Random springs in a harmonic zigzag chain: the zero-point energy

Atoms of mass 1 on the infinite zigzag chain (short bonds join i to i + 1, and long bonds i to i + 2) have one displacement x each. A site has 2 short bonds and 2 long bonds. A bond costs ½K(x_i − x_j)², with K = 4 (short) and 1 (long), and each site has a tether 8x². Independently, with probability 1/2, each long bond has its stiffness multiplied by 9.
Bound the quantum ground-state energy per atom, e, with ħ = 1.

Bounds and ranges, including those in percent, are rounded outwards (lower ends down, upper ends up). Gaps and other percentages come from the printed bounds.

Let ξ = 1 or 9 be the factor on a long bond's stiffness, so that ξ_k = ⟨ξᵏ⟩ = 5, 41, 365, 3281. With D the force-constant matrix in mass-weighted coordinates, e = ½ tr √D per atom. This is 2.532093 to 2.532094 if every ξ = 1, and 3.189309 to 3.189310 if every ξ = 9. It is jointly concave in the ξ's and, as a trace norm, jointly convex in their square roots. By Jensen's inequality, the uniform crystal with ξ = 5 gives e ≤ 2.8857, and that with ξ = 4 = ⟨√ξ⟩² gives e ≥ 2.8029. Raising one ξ lowers D^(−1/2), and with it the slope of e in any other, so e is also concave in the probability. Two pure domains thus give e ≥ 1/2 × 2.532093 + 1/2 × 3.189309 ≥ 2.8607.

At most μ₀ = 1 mode per atom can have ω > 0. The moments μ_k = tr Dᵏ per atom are sums over closed walks on the springs. Staying on one has the weight K(1/m_i + 1/m_j), and stepping to another at the same atom ±K/m (a tether is a spring with one end fixed). Using one long bond j times brings a factor ξ_j:
μ₁ = 24 + 2ξ₁ = 34
μ₂ = 608 + 96ξ₁ + 4ξ₂ + 2ξ₁² = 1302
μ₃ = 16128 + 3552ξ₁ + 288ξ₂ + 144ξ₁² + 8ξ₃ + 12ξ₁ξ₂ = 54676
μ₄ = 443904 + 119808ξ₁ + 14080ξ₂ + 7040ξ₁² + 768ξ₃ + 1152ξ₁ξ₂ + 16ξ₄ + 32ξ₁ξ₃ + 18ξ₂² + 4ξ₁²ξ₂ = 2457958

Now 2e sums ω over the modes, and μ_k sums ω²ᵏ. By Hölder's inequality, e ≤ ½√(μ₀μ₁) ≤ 2.9155 and e ≥ ½√(μ₁³/μ₂) ≥ 2.7471. Polynomials that are nonnegative for ω ≥ 0 and have no odd power beyond ω, summed over the modes, do better:
(ω − 5)²(ω − 7)²(ω² + 24ω + 179) = ω⁶ − 183ω⁴ + 19371ω² − 120960ω + 219275 ≥ 0, so 241920e ≤ 219275μ₀ + 19371μ₁ − 183μ₂ + μ₃, or e ≤ 2.8700.
ω(ω − 5)²(ω − 7)²(179ω³ + 4296ω² + 37081ω + 120960) = 179ω⁸ − 27717ω⁶ + 1642929ω⁴ − 56182175ω² + 148176000ω ≥ 0, so 296352000e ≥ 56182175μ₁ − 1642929μ₂ + 27717μ₃ − 179μ₄, or e ≥ 2.8566.

Such polynomials with n double roots need the moments up to μ_2n, and the best roots are Gauss nodes. The moments are exact, from an expansion in the fluctuations of ξ with the listed number of terms.
n | μ_2n/μ_(2n−1) | terms | e ≥ | e ≤ | gap/upper bound | seconds from n − 1 to n
2 | 45.0 | 36 | 2.8568 | 2.8699 | 0.46% | 0.003
3 | 49.0 | 130 | 2.86694 | 2.86806 | 0.039% | 0.003
4 | 51.4 | 444 | 2.867881 | 2.867966 | 0.0030% | 0.008
5 | 52.9 | 1434 | 2.867951 | 2.867961 | 0.00035% | 0.008
In all, 2.867951 ≤ e ≤ 2.867961.

The random mixture lies 0.253% to 0.254% above two pure domains. At other probabilities, with n = 11:
probability | μ₁ | μ₂ | e ≥ | e ≤ | excess over domains
0.1 | 27.6 | 823.28 | 2.600395 | 2.600396 | 0.099% to 0.100%
0.25 | 30 | 998 | 2.701798 | 2.701799 | 0.200% to 0.201%
0.75 | 38 | 1622 | 3.030491 | 3.030492 | 0.181% to 0.182%
0.9 | 40.4 | 1821.68 | 3.126233 | 3.126234 | 0.084% to 0.085%